Two-electron density-matrix bounds for CP, (7e, 7o)

The bond length is set to 1.56 Å. H is the Coulomb Hamiltonian of 7 electrons in the 7 natural orbitals of a ²A₁ CASSCF/def2-SVP solution, with 7 inner orbitals (5 a₁, 1 b₁, 1 b₂) kept full. This finite model is defined by its integrals in double precision, and its lower bounds say nothing about the continuum.

Orbitals (C2v labels; main atomic weights):
1 (a₁): σ; P 3p 47%, C 2s 46%
2 (b₁), 3 (b₂): π; P 3p 50%, C 2p 49%
4 (a₁): σ on C; C 2p 66%, C 2s 27%
5 (b₁), 6 (b₂): π*; C 2p 51%, P 3p 49%
7 (a₁): σ*; P 3p 44%, C 2s 21%, C 2p 20%

The determinant Φ with occupations |2221000⟩ and unpaired spins up lies at −378.3068 hartree. E is H's lowest doublet eigenvalue, in millihartree (mEh) from there, and −E will be called the correlation energy. How closely does each positivity condition bound E, and what does it forbid?

Energy bounds are rounded outwards (lower ones down, upper ones up). The gaps and percentages that follow come from the printed numbers, and are rounded down where marked ≥.

⟨H⟩ is linear in the one- and two-electron density matrices (the moments), so its minimum under conditions that every state obeys is a lower bound, here certified in interval arithmetic. The minimizing moments are called the optimum. With annihilators a, occupations n = a†a and their total N, ⟨B†B⟩ ≥ 0 for any linear combination B of monomials aa (D), a†a† (Q) or a†a (G). For aaa (T1) or a†aa (T2), the three-electron terms cancel in ⟨B†B + BB†⟩ ≥ 0. With S_z = S = 1/2, the sum rules are ⟨X(N↑ − 4)⟩ = ⟨X(N↓ − 3)⟩ = ⟨XS₊⟩ = 0 for X = 1 or a†a. They fix 6 ↑↑, 12 ↑↓ and 3 ↓↓ electron pairs, and 3, 12 and 6 hole pairs. The 503 distinct moments fill blocks of these sizes.
operators | A₁ | A₂ | B₁ | B₂
D, Q, ΔS_z = 0 | 17 | 8 | 12 | 12
D, Q, ΔS_z = ±1 | 5 | 4 | 6 | 6
G, ΔS_z = 0 | 34 | 16 | 24 | 24
G, ΔS_z = ±1 | 17 | 8 | 12 | 12
T1, ΔS_z = ±1/2 | 39 | 36 | 36 | 36
T1, ΔS_z = ±3/2 | 7 | 12 | 8 | 8
T2, ΔS_z = ±1/2 | 138 | 108 | 122 | 122
T2, ΔS_z = ±3/2 | 39 | 36 | 36 | 36

H couples Φ by V = 188 mEh to a function with occupations |2111110⟩ that lies Δ = 777 above it, so those two alone reach about Δ/2 − √(V² + Δ²/4) = −43. Full CI (208 ²A₁ functions) gives a state Ψ with the leading weights |2221000⟩ 0.866, |2111110⟩ 0.023, |2021200⟩ 0.022, |2201020⟩ 0.022, |2121100⟩ 0.017, |2211010⟩ 0.017 and occupations 1.969, 1.894, 1.894, 1.004, 0.109, 0.109, 0.021. Ψ proves E ≤ −119.865 and is numerically exact, so a lower bound's gap to that is its own slack. Among cheaper upper bounds, CISD (47 functions) gives −108.3, CISDT (123 functions) gives −110.9 and CISDTQ (185 functions) gives −119.55, with excitations counted by orbital occupations.

In the ladder, Pauli caps each spin orbital at one electron. An eigenvalue is the least value of a condition's mean square over B with coefficients of norm 1, and the last column has those below −10⁻⁵ of the next two conditions, at each optimum.
conditions | E ≥ | gap | gap over −E | seconds | eigenvalues
D | −2015 | 1895.135 | 1581% | 0.2 | Q −2.3, G −8.2
D+Pauli | −1547 | 1427.135 | 1191% | 0.2 | Q −0.91, G −4.2
DQ | −673 | 553.135 | 461% | 0.2 | G −1.3, T1 −0.39
DG | −141.4 | 21.535 | 18% | 0.3 | Q −0.058, T1 −0.055
DQG | −134.34 | 14.475 | 12% | 0.3 | T1 −0.017, T2 −0.020
DQG+T1 | −126.22 | 6.355 | 5.3% | 0.5 | T2 −0.0042
DQG+T2 | −120.965 | 1.100 | 0.92% | 2.5 | –
DQG+T1+T2 | −120.965 | 1.100 | 0.92% | 2.7 | –

D alone lets orbital 4 [σ on C] hold 3.20 electrons, and Pauli closes 25% of the D gap.

The D+Pauli optimum violates Q, for example on orbitals 1 [σ] and 4 [σ on C]. Take B₁ = a†₁↑a†₁↓ and B₂ = a†₄↑a†₄↓.
rounded mean of | Ψ | D+Pauli
B₁†B₁ = (1−n₁↑)(1−n₁↓) = 1 − n₁↑ − n₁↓ + n₁↑n₁↓ | 0.004 | 0.626
B₂†B₂ = (1−n₄↑)(1−n₄↓) = 1 − n₄↑ − n₄↓ + n₄↑n₄↓ | 0.004 | 0.257
B₁†B₂ = a₁↓a₁↑a†₄↑a†₄↓ = a†₄↑a†₄↓a₁↓a₁↑ | 0.000 | −1.175
In the last column the cross term's size exceeds the Cauchy–Schwarz limit √(0.626×0.257) = 0.401. For B = B₁ + B₂, ⟨B†B⟩ = 0.626 + 0.257 − 2×1.175 = −1.467, against 0.008 in Ψ. In all, Q closes 61% of the D+Pauli gap. Imposing this 2×2 block alone gives E ≥ −1465, or 9.4% of the gain from Q. All of Q on these 2 orbitals gives E ≥ −1400, or 17% of that gain.

The DQ optimum violates G, for example on orbitals 2, 3 [π] and 5, 6 [π*]. Take B₁ = a†₆↑a₃↑ and B₂ = a†₂↓a₅↓.
rounded mean of | Ψ | DQ
B₁†B₁ = n₃↑(1−n₆↑) = n₃↑ − n₃↑n₆↑ | 0.935 | 0.684
B₂†B₂ = (1−n₂↓)n₅↓ = n₅↓ − n₂↓n₅↓ | 0.042 | 0.123
B₁†B₂ = a†₃↑a₆↑a†₂↓a₅↓ = a†₂↓a†₃↑a₆↑a₅↓ | 0.089 | 0.430
In the last column the cross term's size exceeds the Cauchy–Schwarz limit √(0.684×0.123) = 0.290. For B = B₁ − 2B₂, ⟨B†B⟩ = 0.684 + 4×0.123 − 4×0.430 = −0.544, against 0.747 in Ψ. In all, G closes 97% of the DQ gap. Imposing this 2×2 block alone gains next to nothing. All of G on these 4 orbitals gives E ≥ −534, or 26% of the gain from G.

The DG optimum violates Q, for example on orbital 4 [σ on C]. For B = a†₄↑a†₄↓, B†B = (1−n₄↑)(1−n₄↓) = 1 − n₄↑ − n₄↓ + n₄↑n₄↓ has the mean 0.004 in Ψ, but −0.012 in that optimum. In all, Q closes 33% of the DG gap. Imposing this inequality alone gives E ≥ −141.1, or 4.2% of the gain from Q.

The DQG optimum violates T1, for example on orbitals 4 [σ on C] and 5 [π*]. For B = a₅↓a₄↓a₄↑ (braces are anticommutators), {B†, B} = n₄↑n₄↓n₅↓ + (1−n₄↑)(1−n₄↓)(1−n₅↓) = 1 − n₄↑ − n₄↓ − n₅↓ + n₄↑n₄↓ + n₄↑n₅↓ + n₄↓n₅↓ has the mean 0.004 in Ψ, but −0.006 in that optimum. In all, T1 closes 56% of the DQG gap. Imposing this inequality alone gives E ≥ −134.29, or 0.6% of the gain from T1. All of T1 on these 2 orbitals gives E ≥ −134.29, or 0.6% of that gain.

The DQG optimum violates T2, for example on orbitals 2, 3 [π] and 4 [σ on C]. For B = a†₄↑a₃↓a₂↓, {B†, B} = n₂↓n₃↓(1−n₄↑) + (1−n₂↓)(1−n₃↓)n₄↑ = n₄↑ + n₂↓n₃↓ − n₂↓n₄↑ − n₃↓n₄↑ has the mean 0.008 in Ψ, but −0.008 in that optimum. In all, T2 closes 92% of the DQG gap. Imposing this inequality alone gives E ≥ −134.27, or 0.5% of the gain from T2. All of T2 on these 3 orbitals gives E ≥ −134.27, or 0.5% of that gain.

The DQG+T1 optimum violates T2, for example on orbitals 1 [σ], 2 [π], 4 [σ on C] and 5, 6 [π*]. Take B₁ = a†₄↑a₅↓a₄↓, B₂ = a†₆↑a₆↓a₂↓, B₃ = a†₅↑a₅↓a₂↓ and B₄ = a†₁↑a₂↓a₁↓, with {B₁†, B₂} = {B₁†, B₄} = 0.
rounded mean of | Ψ | DQG+T1
{B₁†, B₁} = (1−n₄↑)n₄↓n₅↓ + n₄↑(1−n₄↓)(1−n₅↓) = n₄↑ − n₄↑n₄↓ − n₄↑n₅↓ + n₄↓n₅↓ | 0.920699 | 0.906238
{B₂†, B₂} = n₂↓(1−n₆↑)n₆↓ + (1−n₂↓)n₆↑(1−n₆↓) | 0.022748 | 0.024759
{B₃†, B₃} = n₂↓(1−n₅↑)n₅↓ + (1−n₂↓)n₅↑(1−n₅↓) | 0.017632 | 0.018875
{B₄†, B₄} = (1−n₁↑)n₁↓n₂↓ + n₁↑(1−n₁↓)(1−n₂↓) | 0.006177 | 0.006095
{B₁†, B₃} = −[n₅↓ + (1−n₅↓)]a†₄↓a†₅↑a₄↑a₂↓ = −a†₄↓a†₅↑a₄↑a₂↓ | −0.103015 | −0.108314
{B₂†, B₃} = [n₂↓ + (1−n₂↓)]a†₅↑a†₆↓a₆↑a₅↓ = a†₅↑a†₆↓a₆↑a₅↓ | −0.008115 | −0.010419
{B₂†, B₄} = −[n₂↓ + (1−n₂↓)]a†₁↑a†₆↓a₆↑a₁↓ = −a†₁↑a†₆↓a₆↑a₁↓ | −0.001598 | −0.002162
{B₃†, B₄} = −[n₂↓ + (1−n₂↓)]a†₁↑a†₅↓a₅↑a₁↓ = −a†₁↑a†₅↓a₅↑a₁↓ | −0.001598 | −0.002162
For B = 2B₁ + 8B₂ + 17B₃ + 9B₄, the last column gives ⟨B†B + BB†⟩ = 4×0.906238 + 64×0.024759 + 289×0.018875 + 81×0.006095 − 68×0.108314 − 272×0.010419 − 144×0.002162 − 306×0.002162 = −0.014122, against 0.803253 in Ψ. In all, T2 closes 83% of the DQG+T1 gap. Imposing this 4×4 block alone gains next to nothing. All of T2 on these 5 orbitals gives E ≥ −126.18, or 0.8% of the gain from T2.

The optima's moments, here and above, are uncertified. In this selection, n with no arrow counts both spins, and S is an orbital's spin.
rounded mean of | Ψ | DQG+T1+T2 | DQG+T1 | DQG | DQ
n₁ | 1.969 | 1.968 | 1.965 | 1.956 | 1.665
n₂, n₃ | 1.894 | 1.891 | 1.879 | 1.866 | 1.509
n₄ | 1.004 | 1.005 | 1.016 | 1.035 | 1.111
n₅, n₆ | 0.109 | 0.112 | 0.118 | 0.124 | 0.460
n₇ | 0.021 | 0.022 | 0.024 | 0.027 | 0.287
a†₅↑a†₅↓a₂↓a₂↑ | −0.153 | −0.155 | −0.159 | −0.157 | −0.397
a†₇↑a†₇↓a₁↓a₁↑ | −0.044 | −0.045 | −0.050 | −0.057 | −0.148
a†₅↑a†₅↓a₁↓a₁↑ | −0.031 | −0.031 | −0.041 | −0.060 | −0.040
S₂·S₅ | −0.013 | −0.012 | −0.013 | −0.011 | 0.052
S₂·S₃ | −0.012 | −0.013 | −0.015 | −0.023 | 0.000

So −120.965 ≤ E ≤ −119.865. CISD provably holds at least 108.3/134.34 ≥ 80.6% of the correlation energy by DQG, and 108.3/120.965 ≥ 89.5% by DQG+T1+T2.